Overlapping pair projectors on a graph of eight sites and nine bonds

Each site has d states, and Pᵢⱼ projects two sites on the pair state (i,j) = Σₖ|kk⟩/√d. Enclose the lowest eigenvalue E₀ of
  (a) H = −P₁₂ − P₂₃ − P₂₄ − P₃₅ − P₄₅ − P₄₆ − P₅₇ − P₆₇ − P₆₈, with d = 3
  (b) H = −P₁₂ − P₂₃ − P₂₄ − P₃₅ − P₄₅ − P₄₆ − P₅₇ − P₆₇ − P₆₈, with d = 4
  (c) H = −2P₁₂ − 4P₂₃ − 4P₂₄ − 2P₃₅ − 3P₄₅ − 4P₄₆ − 2P₅₇ − 4P₆₇ − 2P₆₈, with d = 3
  (d) H = −2P₁₂ − 2P₂₃ − 2P₂₄ − 2P₃₅ − 3P₄₅ − 2P₄₆ − 2P₅₇ − 2P₆₇ − 2P₆₈, with d = 5

Bounds, including intermediate ones, are rounded outwards (lower ones down, upper ones up). Percentages come from the rounded numbers as printed.

(a) Giving each term its own lowest eigenvalue, E₀ ≥ −9. Two projectors that share a site obey PP′P = P/d², so their ranges overlap by 1/d. Divide each bond's coupling into weights w for its two ends. Around one site, Σ wP is then at most the top eigenvalue of the Gram matrix with diagonal w and other entries √(ww′)/d. That matrix is diagonal plus rank one, so a number λ, no less than any w, is at least that eigenvalue if Σ w/(dλ − (d − 1)w) ≤ 1. Split −H into the left sides of
  P₁₂ + P₂₃ + P₂₄ ≤ 5/3, as 1/3 + 1/3 + 1/3 = 1
  P₃₅ + P₄₅ + P₅₇ ≤ 5/3, as 1/3 + 1/3 + 1/3 = 1
  P₄₆ + P₆₇ + P₆₈ ≤ 5/3, as 1/3 + 1/3 + 1/3 = 1
So E₀ ≥ −5.

For an upper bound, take a + b + c with a = (1,2)(3,4)(5,7)(6,8), b = (1,2)(3,8)(4,5)(6,7), c = (1,2)(3,8)(4,6)(5,7). Two such products, drawn together, form loops, and overlap by d^(loops − pairs). Pᵢⱼ multiplies that by 1 if i and j are an odd number of steps apart on a loop, by 1/d if an even number, and by 1/d² if on different loops. So
  ⟨a|H|a⟩ = −(3 + 6/9) = −11/3
  ⟨a|b⟩ = 1/9, ⟨a|H|b⟩ = −(1/9)(6 + 1/3 + 2/9) = −59/81
  ⟨a|c⟩ = 1/3, ⟨a|H|c⟩ = −(1/3)(4 + 5/9) = −41/27
  ⟨b|H|b⟩ = −(3 + 6/9) = −11/3
  ⟨b|c⟩ = 1/3, ⟨b|H|c⟩ = −(1/3)(5 + 4/9) = −49/27
  ⟨c|H|c⟩ = −(3 + 6/9) = −11/3
and ⟨H⟩ = [−11/3 + 2·(−59/81) + 2·(−41/27) − 11/3 + 2·(−49/27) − 11/3]/[1 + 2·(1/9) + 2·(1/3) + 1 + 2·(1/3) + 1] = −1549/369 ≤ −4.1978.

Hence −5 ≤ E₀ ≤ −4.1978, a gap of 25% of the trial energy's depth below the spectrum's mean (at −1). Numerically (uncertified) E₀ ≈ −4.8426, so the upper bound has 80% of the slack.

(b) Term by term, E₀ ≥ −9. Split −H into the left sides of
  P₁₂ + P₂₃ + P₂₄ ≤ 1.5, as 1/3 + 1/3 + 1/3 = 1
  P₃₅ + P₄₅ + P₅₇ ≤ 1.5, as 1/3 + 1/3 + 1/3 = 1
  P₄₆ + P₆₇ + P₆₈ ≤ 1.5, as 1/3 + 1/3 + 1/3 = 1
So E₀ ≥ −9/2 = −4.5.

For an upper bound, take a + b + c with a = (1,2)(3,4)(5,7)(6,8), b = (1,2)(3,5)(4,7)(6,8), c = (1,2)(3,7)(4,5)(6,8). So
  ⟨a|H|a⟩ = −(3 + 6/16) = −27/8
  ⟨a|b⟩ = 1/4, ⟨a|H|b⟩ = −(1/4)(4 + 1/4 + 4/16) = −9/8
  ⟨a|c⟩ = 1/4, ⟨a|H|c⟩ = −(1/4)(4 + 1/4 + 4/16) = −9/8
  ⟨b|H|b⟩ = −(3 + 6/16) = −27/8
  ⟨b|c⟩ = 1/4, ⟨b|H|c⟩ = −(1/4)(4 + 1/4 + 4/16) = −9/8
  ⟨c|H|c⟩ = −(3 + 6/16) = −27/8
and ⟨H⟩ = [−27/8 + 2·(−9/8) + 2·(−9/8) − 27/8 + 2·(−9/8) − 27/8]/[1 + 2·(1/4) + 2·(1/4) + 1 + 2·(1/4) + 1] = −15/4 = −3.75.

Hence −4.5 ≤ E₀ ≤ −3.75, a gap of 24% of the trial energy's depth below the spectrum's mean (at −9/16).

(c) Term by term, E₀ ≥ −27. Split −H into the left sides of
  2P₁₂ + 4P₂₃ + 3P₂₄ ≤ 5.24, as 2/11.72 + 4/7.72 + 3/9.72 ≤ 0.9975
  P₂₄ + P₄₅ + P₄₆ ≤ 5/3, as 1/3 + 1/3 + 1/3 = 1
  2P₃₅ + 2P₄₅ + 2P₅₇ ≤ 10/3, as 2/6 + 2/6 + 2/6 = 1
  3P₄₆ + 4P₆₇ + 2P₆₈ ≤ 5.24, as 3/9.72 + 4/7.72 + 2/11.72 ≤ 0.9975
So E₀ ≥ −15.48.

For an upper bound, take a + b + c with a = (1,8)(2,3)(4,5)(6,7), b = (1,8)(2,3)(4,6)(5,7), c = (1,8)(2,4)(3,5)(6,7). So
  ⟨a|H|a⟩ = −(11 + 16/9) = −115/9
  ⟨a|b⟩ = 1/3, ⟨a|H|b⟩ = −(1/3)(17 + 10/9) = −163/27
  ⟨a|c⟩ = 1/3, ⟨a|H|c⟩ = −(1/3)(17 + 10/9) = −163/27
  ⟨b|H|b⟩ = −(10 + 17/9) = −107/9
  ⟨b|c⟩ = 1/9, ⟨b|H|c⟩ = −(1/9)(23 + 4/9) = −211/81
  ⟨c|H|c⟩ = −(10 + 17/9) = −107/9
and ⟨H⟩ = [−115/9 + 2·(−163/27) + 2·(−163/27) − 107/9 + 2·(−211/81) − 107/9]/[1 + 2·(1/3) + 2·(1/3) + 1 + 2·(1/9) + 1] = −5339/369 ≤ −14.4688.

Hence −15.48 ≤ E₀ ≤ −14.4688, a gap of 8.8% of the trial energy's depth below the spectrum's mean (at −3). Numerically E₀ ≈ −14.9343, so the lower bound has 54% of the slack.

(d) Term by term, E₀ ≥ −19. Split −H into the left sides of
  2P₁₂ + 2P₂₃ + (3/2)P₂₄ ≤ 2.62, as 2/5.1 + 2/5.1 + 1.5/7.1 ≤ 0.9956
  (1/2)P₂₄ + (1/2)P₄₅ + (1/2)P₄₆ ≤ 0.7, as 0.5/1.5 + 0.5/1.5 + 0.5/1.5 = 1
  2P₃₅ + (5/2)P₄₅ + 2P₅₇ ≤ 3.09, as 2/7.45 + 2.5/5.45 + 2/7.45 ≤ 0.9957
  (3/2)P₄₆ + 2P₆₇ + 2P₆₈ ≤ 2.62, as 1.5/7.1 + 2/5.1 + 2/5.1 ≤ 0.9956
So E₀ ≥ −9.03.

For an upper bound, take a + 2b + c with a = (1,2)(3,7)(4,5)(6,8), b = (1,2)(3,8)(4,5)(6,7), c = (1,2)(3,8)(4,6)(5,7). So
  ⟨a|H|a⟩ = −(7 + 12/25) = −187/25
  ⟨a|b⟩ = 1/5, ⟨a|H|b⟩ = −(1/5)(9 + 10/25) = −47/25
  ⟨a|c⟩ = 1/25, ⟨a|H|c⟩ = −(1/25)(13 + 2/5 + 4/25) = −339/625
  ⟨b|H|b⟩ = −(7 + 12/25) = −187/25
  ⟨b|c⟩ = 1/5, ⟨b|H|c⟩ = −(1/5)(11 + 8/25) = −283/125
  ⟨c|H|c⟩ = −(6 + 13/25) = −163/25
and ⟨H⟩ = [−187/25 + 4·(−47/25) + 2·(−339/625) + 4·(−187/25) + 4·(−283/125) − 163/25]/[1 + 4·(1/5) + 2·(1/25) + 4 + 4·(1/5) + 1] = −4811/600 ≤ −8.0183.

Hence −9.03 ≤ E₀ ≤ −8.0183, a gap of 14% of the trial energy's depth below the spectrum's mean (at −19/25).